Two electrons in a plane and a fixed charge of −2 in a trap, antisymmetric: a moment bootstrap for the energy, and which identities to add

Electrons 1 and 2 move in the xy plane around a fixed centre of charge −2. Their distances from it are a and b, and from each other u, and ∇ acts on the coordinates of both. A harmonic trap of frequency 0.6 pulls both towards the centre. E is the lowest level with orbital angular momentum 0 whose spatial wave function is antisymmetric in 1 and 2 and even under y → −y. In atomic units
  H = −∇²/2 + V, with V = 2/a + 2/b + 1/u + 9a²/50 + 9b²/50.
A large variational calculation gives E ≈ 5.80515 (computed). The task is to prove a lower bound without a basis set.

Use Hylleraas's coordinates s = a + b, t = a − b and u. Let p = ab, and let c = (a² + b² − u²)/(2ab) be the cosine of the angle at the centre. So V = 1/u + 2s/p + 9s²/100 + 9t²/100, and the configurations are |t| ≤ u ≤ s. The lowest state is unique and has no nodes beyond those that its symmetry forces, so it is χ times a function of s, t and u that is even in t, where χ = st. As ∇²χ = 0, ∇²(χf) = χΔf, where Δf = ∇²f + 2∇χ·∇f/χ. Then
  |∇s|² = 2, |∇t|² = 2, |∇u|² = 2, ∇s·∇t = 0, ∇s·∇u = s(1 − c)/u, ∇t·∇u = t(1 + c)/u, Δs = 4/s + s/p, Δt = 4/t − t/p, Δu = 6/u.

Let ψ be the lowest state, ⟨X⟩ the mean of X with weight |ψ|², and g = ∇ ln(ψ/χ). For any function f, ⟨f(H − E)⟩ = 0, which after integrating by parts reads
  ⟨f|g|²/2 + f(V − E) − Δf/4⟩ = 0.
For any vector field Y, integrating by parts gives
  ⟨Y·g + div Y/2⟩ = 0,
where div includes the weight |χ|², so that div(h∇v) = ∇h·∇v + hΔv. Here Y and ∇f must stay bounded near the charges, have no jumps, and grow at most like a power, so that no boundary term is left. The bootstrap keeps a few of these identities, forgets that they come from a wave function, and allows any probability distribution of the configuration and of g that satisfies them. The bound is the lowest energy of any allowed distribution. An identity that this distribution already satisfies can't improve it alone. One that it violates may not either, if other distributions tie with it. To prove a bound, add the identities with multipliers, so that f and Y become sums, and κ multiplies the virial theorem, ⟨|g|²/2 − V′/2⟩ = 0, where V′ is the derivative of V with respect to a dilation, which multiplies each term by its degree in length. Completing the square in g gives
  ⟨f(V − E) − κV′/2 − Δf/4 + div Y/2 − |Y|²/(2(f + κ))⟩ ≤ 0, provided that f ≥ 0 and f + κ ≥ 0.
So if the function in these brackets is nowhere negative with E₀ in place of E, then (E − E₀)⟨f⟩ ≥ 0, and E ≥ E₀. “Proved” means that this was verified rigorously for all configurations by Bernstein subdivision. Proved bounds are rounded down, and the gaps and their percentages come from the bounds and E as printed. Limits are for ε → 0⁺, and a vanishing probability can still add to a mean that is large there. The distributions are rounded, so they meet even the kept identities only to within about 3% of their terms.

Each round scans a list of 25 simple identities for single additions, taking each f with its matching Y. It also looks for groups, by adding all the identities up to some degree and, if they gain, dropping the least useful in turn. It sets aside additions that gain too little, are numerically doubtful, or would bring more than 8 new identities or 20 in all. Of the rest it keeps the one with the largest estimate of ln(old gap/new gap)/(n + 1), even if another has a better bound. Here n is the number of identities added, and the gap is to the computed E. Any other additions shown are picked afterwards, and only if their bounds are worse and don't nearly tie. The tests on the distributions also come afterwards, and play no part in the choice.

Start with (1) and (2):
  (1) f = 1: ⟨|g|²⟩/2 + ⟨1/u⟩ + 2⟨s/p⟩ + 9⟨s²⟩/100 + 9⟨t²⟩/100 − E = 0.
  (2) Y = ∇s: ⟨∇s·g⟩ + 2⟨1/s⟩ + ⟨s/p⟩/2 = 0.
With f = 1 and Y = 0.5∇s, E ≥ 3.93 is proved, which leaves a gap of 1.9 to the computed E.
The allowed distribution with the lowest energy is about this one (computed), which no wave function has:
  probability 1 at s = 3.9, t = 0, u = 3.9 (in line on opposite sides of the centre), with g = −0.5∇s

Round 1. Some of the candidate identities, tested on this distribution with E = 3.93:
  (3) Y = t∇t: ⟨t∇t·g⟩ + 3 − ⟨t²/p⟩/2 = 0.
    Here the left side is 0 + 3.00 + 0 ≈ 3.00.
  (4) f = s: ⟨s|g|²⟩/2 − ⟨1/s⟩ + ⟨s/u⟩ − ⟨s/p⟩/4 + 2⟨s²/p⟩ + 9⟨s³⟩/100 + 9⟨st²⟩/100 − E⟨s⟩ = 0.
    Here the left side is 1.0 − 0.3 + 1.0 − 0.3 + 8.0 + 5.3 + 0 − 15.3 ≈ −0.6.
  (5) Y = s∇s: ⟨s∇s·g⟩ + 3 + ⟨s²/p⟩/2 = 0.
    Here the left side is −3.90 + 3.00 + 2.00 ≈ 1.10.
  (6) Y = s∇u: ⟨s∇u·g⟩ + ⟨s(7 − c)/u⟩/2 = 0.
    Here the left side is −3.90 + 4.00 ≈ 0.10.
  (7) The virial theorem, from ⟨[H, G]⟩ = 0 for the generator G of dilations: ⟨|g|²⟩/2 + ⟨1/u⟩/2 + ⟨s/p⟩ − 9⟨s²⟩/100 − 9⟨t²⟩/100 = 0.
    Here the left side is 0.25 + 0.13 + 1.03 − 1.37 + 0 ≈ 0.04.
  (8) Y = ∇u: ⟨∇u·g⟩ + 3⟨1/u⟩ = 0.
    Here the left side is −1.00 + 0.77 ≈ −0.23.
Adding identities to those kept so far would give (computed):
  (3), (4) and (5): E ≥ 5.56
  (6): no gain (meaning under about 1% of what is left to gain)
  (7): no gain
  (8): E ≥ 3.97
Keep (3), (4) and (5). Leaving one of them out would give, for example (computed):
  (3) and (4) alone: E ≥ 5.16
  (3) and (5) alone: E ≥ 5.14
With f = 1 + 0.1s and Y = (0.56s − 1.69)∇s + 0.6t∇t, E ≥ 5.56 is proved, which leaves a gap of 0.25.
The allowed distribution with the lowest energy is about this one (computed), which no wave function has:
  probability 0.82 at s = 4.84, t = 2.01, u = 4.84 (in line on opposite sides of the centre), with g = −0.688∇s − 0.813∇t
  probability 0.18 at s = 2.38, t = 0, u = 2.38 (in line on opposite sides of the centre), with g = 0.289∇s

Round 2. Some of the candidate identities, tested on this distribution with E = 5.56:
  (9) f = u: ⟨u|g|²⟩/2 − 3⟨1/u⟩/2 + 1 + 2⟨su/p⟩ + 9⟨s²u⟩/100 + 9⟨t²u⟩/100 − E⟨u⟩ = 0.
    Here the left side is 4.5 − 0.4 + 1.0 + 9.4 + 8.6 + 1.4 − 24.4 ≈ 0.1.
  (10) Y = u∇s: ⟨u∇s·g⟩ + ⟨s(1 − c)/u⟩/2 + 2⟨u/s⟩ + ⟨su/p⟩/2 = 0.
    Here the left side is −5.21 + 1.00 + 2.00 + 2.34 ≈ 0.13.
  (11) Y = t²∇u: ⟨t²∇u·g⟩ + ⟨t²(4 + c)/u⟩ = 0.
    Here the left side is −4.56 + 2.05 ≈ −2.51.
  (7) as above.
    Here the left side is 0.95 + 0.12 + 1.12 − 1.82 − 0.30 ≈ 0.07.
  (12) Y = su∇u: ⟨su∇u·g⟩ + ⟨s(9 − c)⟩/2 = 0.
    Here the left side is −25.8 + 22.0 ≈ −3.8.
Adding identities to those kept so far would give (computed):
  (9) and (10): E ≥ 5.567
  (11): E ≥ 5.624
  (7): no gain
  (10): no gain
  (12): E ≥ 5.592
Keep (11). With f = 1 + 0.095s and Y = (0.6s − 1.76)∇s + 0.61t∇t − 0.04t²∇u, E ≥ 5.621 is proved, which leaves a gap of 0.18.

Round 3. Some of the candidate identities:
  (13) Y = u²∇u: ⟨u²∇u·g⟩ + 5⟨u⟩ = 0.
  (14) Y = s²∇s: ⟨s²∇s·g⟩ + 4⟨s⟩ + ⟨s³/p⟩/2 = 0.
Adding identities to those kept so far would give (computed):
  (9) and (10): E ≥ 5.627
  (7): no gain
  (13): no gain
  (14): E ≥ 5.657
Keep (14). With f = 1 + 0.16s and Y = (−1.78 + 0.51s + 0.03s²)∇s + 0.75t∇t − 0.06t²∇u, E ≥ 5.653 is proved, which leaves a gap of 0.15.

Round 4. Adding identities to those kept so far would give (computed):
  (10): no gain
  (8): E ≥ 5.677
  (6) and (10): E ≥ 5.687
  (6): E ≥ 5.668
  (9) and (10): E ≥ 5.660
Keep (6) and (10). With f = 1 + 0.304s and Y = (−1.875 + 0.3s + 0.12u + 0.09s²)∇s + 1.04t∇t + (−0.1s − 0.03t²)∇u, E ≥ 5.683 is proved, which leaves a gap of 0.12.
One more round was tried, but did not end in a better proved bound.

With 9 identities, the gap is 6.5% of the first one.